Bounds on the lowest ²Σu⁺ and ⁴Σu⁺ levels of three electrons on six charges 1/2 (line, R = 3 bohr)

Three electrons move in the continuum around fixed point charges: X(1), X(2), X(3), X(4), X(5) and X(6) lie on a line in that order, with spacing R, where R = 3. In atomic units Ĥ = h₁ + h₂ + h₃ + 1/r₁₂ + 1/r₁₃ + 1/r₂₃, with h = −∇²/2 − (1/2)/r_X(1) − (1/2)/r_X(2) − (1/2)/r_X(3) − (1/2)/r_X(4) − (1/2)/r_X(5) − (1/2)/r_X(6). Energies omit the Coulomb energy among the centres, 5·(1/4)/3 + 4·(1/4)/6 + 3·(1/4)/9 + 2·(1/4)/12 + (1/4)/15 = 0.725. The point group is D∞h, of whose rotations about the z axis only multiples of 45° are used to sort the states. In each of the sectors ²Σu⁺ (transforming like z) and ⁴Σu⁺, the levels are E₀ ≤ E₁ ≤ …, with each multiplet counted once. Enclose E₀.

Bounds are rounded outwards (lower ones and ρ down, upper ones up). Percentage gaps come from the printed numbers.

The states of h below −0.222 are counted by the eigenvalues above 1 of its Birman–Schwinger kernel. Expanding that in 1224 Sturmians, with a bound on the rest, shows that eigenvalue number 24 is at most 0.986, so there are only 23: 5×σg + 4×σu + 3×πu + 2×πg + δg + δu. Gaussian orbitals |i⟩ approximate those, and 2×σg + σu + πg more allow for correlation. Bounds on their residuals prove h ≥ Σ eᵢ|i⟩⟨i| − 0.222(1 − P), where P projects on all 28. These are the main ones used below, with their radius about the centre of charge, their mean inverse distance from each kind of centre (which shows where they sit) and their e:

orbital | √⟨r²⟩ | ⟨1/r_X(1)⟩ | ⟨1/r_X(2)⟩ | ⟨1/r_X(3)⟩ | e
1σg | 3.22 | 0.15 | 0.28 | 0.46 | −0.6982
1σu | 4.78 | 0.20 | 0.36 | 0.30 | −0.6281
2σg | 5.70 | 0.25 | 0.31 | 0.27 | −0.5487
2σu | 6.37 | 0.28 | 0.23 | 0.28 | −0.4604
1πu | 4.7 | 0.13 | 0.19 | 0.26 | −0.4178
3σg | 7.3 | 0.27 | 0.25 | 0.20 | −0.3651
1πg | 6.2 | 0.15 | 0.20 | 0.19 | −0.3554
4σg | 6.1 | 0.12 | 0.16 | 0.22 | −0.3409
1δg | 6.7 | 0.11 | 0.15 | 0.17 | −0.2827

Without repulsion a configuration has its bare energy, the sum of its e. Bazley's projection restores part of the repulsion: by Cauchy–Schwarz, 1/r₁₂ is at least the operator that is (Q r₁₂ Q)⁻¹ on a set Q of orbital pairs and 0 elsewhere. One use of it is to split Ĥ into pairs, as half the sum of hᵢ + hⱼ + 2/rᵢⱼ. Each term is then above −1.047 (³Σu⁺) as a triplet and −1.048 (¹Σg⁺) as a singlet. That gives (3/4)(−1.047 − 1.048) ≥ −1.572 for doublets, which have on average 3/2 pairs of each kind, and (3/2)(−1.047) ≥ −1.571 for quartets, whose three pairs are all triplets. With the three projected repulsions kept together, a state with an electron outside P is only known to lie above the other two electrons' bound plus that electron's −0.222. That is a ceiling on the bounds, at −1.178 − 0.222 = −1.400 for doublets and −1.172 − 0.222 = −1.394 for quartets. With all pairs in Q, the sectors with the lowest bounds are:

sector | lowest configuration | bare | configurations | E₀ ≥
²Σu⁺ | (1σg)² 1σu | −0.6982 − 0.6982 − 0.6281 = −2.0245 | 561 | −1.442
²Σg⁺ | 1σg (1σu)² | −0.6982 − 0.6281 − 0.6281 = −1.9544 | 563 | −1.423
²Πu | (1σg)² 1πu | −0.6982 − 0.6982 − 0.4178 = −1.8142 | 708 | ceiling
²Πg | (1σg)² 1πg | −0.6982 − 0.6982 − 0.3554 = −1.7518 | 708 | ceiling
²Δg | (1σg)² 1δg | −0.6982 − 0.6982 − 0.2827 = −1.6791 | 437 | ceiling
⁴Σu⁺ | 1σg 1σu 2σg | −0.6982 − 0.6281 − 0.5487 = −1.8750 | 230 | −1.410
⁴Σg⁺ | 1σg 1σu 2σu | −0.6982 − 0.6281 − 0.4604 = −1.7867 | 212 | ceiling
⁴Πg | 1σg 1σu 1πu | −0.6982 − 0.6281 − 0.4178 = −1.7441 | 327 | ceiling
⁴Πu | 1σg 1σu 1πg | −0.6982 − 0.6281 − 0.3554 = −1.6817 | 327 | ceiling
⁴Δu | 1σg 1σu 1δg | −0.6982 − 0.6281 − 0.2827 = −1.6090 | 196 | ceiling

The next bare energies in ²Σu⁺ are 1σg 1σu 2σg at −1.8750, (1σg)² 2σu at −1.8568 and 1σu (2σg)² at −1.7255. The next bare energies in ⁴Σu⁺ are 1σg 2σg 2σu at −1.7073, 1σg 1σu 3σg at −1.6914 and 1σg 1σu 4σg at −1.6672. With Q limited to pairs of the lowest orbitals (48 s in all), the ceiling and the first two levels' bounds are:

orbitals | ²Σu⁺ ceiling | E₀ ≥ | E₁ ≥ | ⁴Σu⁺ ceiling | E₀ ≥ | E₁ ≥
2 | −1.469 | −1.726 | −1.721 | −1.469 | −1.721 | −1.708
3 | −1.401 | −1.640 | −1.550 | −1.395 | −1.546 | −1.538
4 | −1.401 | −1.538 | −1.513 | −1.394 | −1.538 | −1.513
7 | −1.401 | −1.513 | −1.471 | −1.394 | −1.513 | −1.412
11 | −1.400 | −1.455 | −1.444 | −1.394 | −1.412 | −1.408
23 | −1.400 | −1.443 | ceiling | −1.394 | −1.410 | ceiling
25 | −1.400 | −1.443 | ceiling | −1.394 | −1.410 | ceiling
28 | −1.400 | −1.442 | ceiling | −1.394 | −1.410 | ceiling

For a normalized ψ of K symmetrized correlated Gaussians, λ = ⟨Ĥ⟩ is an upper bound and r = (Ĥ − λ)ψ is the residual. If λ < ρ ≤ E₁, then (Ĥ − E₀)(Ĥ − ρ) ≥ 0, which gives Temple's E₀ ≥ λ − ‖r‖²/(ρ − λ). Even with half its kinetic energy, h is certified to stay above −0.95. So with T the electrons' kinetic energy and any s > 0, Ĥ + c ≥ (T + s)/2 for c = 2.85 + s/2. Dividing the product by Ĥ + c discounts the residual's short wavelengths, and gives the weighted bound E₀ ≥ λ − μ(ρ + c)/(ρ − λ) for a certified μ ≥ 2⟨r|(T + s)⁻¹|r⟩. Both norms are rounded up far enough to cover the rounding of λ.

²Σu⁺ has ρ = −1.4, s = 0.5 and c = 3.1:

K | λ | ‖r‖² | μ | Temple's bound | weighted bound | seconds
2 | −1.364 | 0.115 | 0.0851 | no bound | no bound | 0.2
4 | −1.391 | 0.112 | 0.0657 | no bound | no bound | 0.5
8 | −1.414 | 0.0964 | 0.0374 | −8.30 | −5.956 | 1.0
16 | −1.425 | 0.0676 | 0.0172 | −4.13 | −2.595 | 2.8
32 | −1.431 | 0.0502 | 0.00834 | −3.06 | −1.889 | 8.1
64 | −1.4346 | 0.0347 | 0.00334 | −2.44 | −1.5988 | 30
128 | −1.4358 | 0.0200 | 0.00101 | −1.995 | −1.4838 | 130

In the last row ρ − λ = 0.0358, so the weighted bound subtracts 0.00101·1.7/0.0358 ≤ 0.0480.

⁴Σu⁺ has ρ = −1.394, s = 0.5 and c = 3.1:

K | λ | ‖r‖² | μ | Temple's bound | weighted bound | seconds
2 | −1.354 | 0.112 | 0.0687 | no bound | no bound | 0.2
4 | −1.385 | 0.0948 | 0.0317 | no bound | no bound | 0.5
8 | −1.394 | 0.0660 | 0.0165 | no bound | no bound | 1.4
16 | −1.4011 | 0.0549 | 0.00825 | −9.14 | −3.3835 | 3.4
32 | −1.4041 | 0.0333 | 0.00329 | −4.71 | −1.9599 | 8.7
64 | −1.4053 | 0.0203 | 0.00104 | −3.21 | −1.5624 | 32
128 | −1.4056 | 0.0126 | 0.000286 | −2.50 | −1.4477 | 130

In the last row ρ − λ = 0.0116, so the weighted bound subtracts 0.000286·1.706/0.0116 ≤ 0.0421.

Here are the lower bounds together. In brackets is each one's gap to the best upper bound, relative to the ionization energy (the ion's ground energy, from a separate trial function, less this level's upper bound: −1.176 + 1.435 = 0.259 for ²Σu⁺) and the mean electron repulsion (0.420 for ⁴Σu⁺).

method | ²Σu⁺ | ⁴Σu⁺
bare | −2.0245 (227%) | −1.8750 (112%)
pairs | −1.572 (53%) | −1.571 (39%)
Bazley, 28 orbitals | −1.442 (2.4%) | −1.410 (1.0%)
Temple | −1.995 (216%) | −2.50 (261%)
weighted | −1.4838 (19%) | −1.4477 (10%)
E₀ ∈ | [−1.442, −1.4358] | [−1.410, −1.4056]

⁴Σu⁺ − ²Σu⁺ is in [0.0258, 0.0364], and the first row whose bound on ⁴Σu⁺ proves that order is "Bazley, 28 orbitals". Adding 0.725 for the centres puts ²Σu⁺ below −0.710, at least 0.335 below separated centres with one 1s electron on a charge 1/2, one 1s electron on another charge 1/2 and one 1s electron on another charge 1/2 (−1/8 − 1/8 − 1/8 = −0.375), which is not the only way to break up. Adding 0.725 for the centres puts ⁴Σu⁺ below −0.680, at least 0.305 below separated centres with one 1s electron on a charge 1/2, one 1s electron on another charge 1/2 and one 1s electron on another charge 1/2. The lowest doublet is ²Σu⁺, as the same methods give ²Σg⁺ ≥ −1.423 and at least −1.400 in every other sector. The lowest quartet is ⁴Σu⁺, as the same methods give at least −1.394 in every other sector. The last trial functions have these means, which are not bounds (Σ runs over the electrons or their pairs, and equivalent centres are averaged):

state | kinetic energy | r₁₂ | Σ1/rᵢⱼ | Σ1/r_X(1) | Σ1/r_X(2) | Σ1/r_X(3)
²Σu⁺ | 0.523 | 8.04 | 0.464 | 0.661 | 0.869 | 0.892
⁴Σu⁺ | 0.595 | 8.56 | 0.420 | 0.705 | 0.838 | 0.877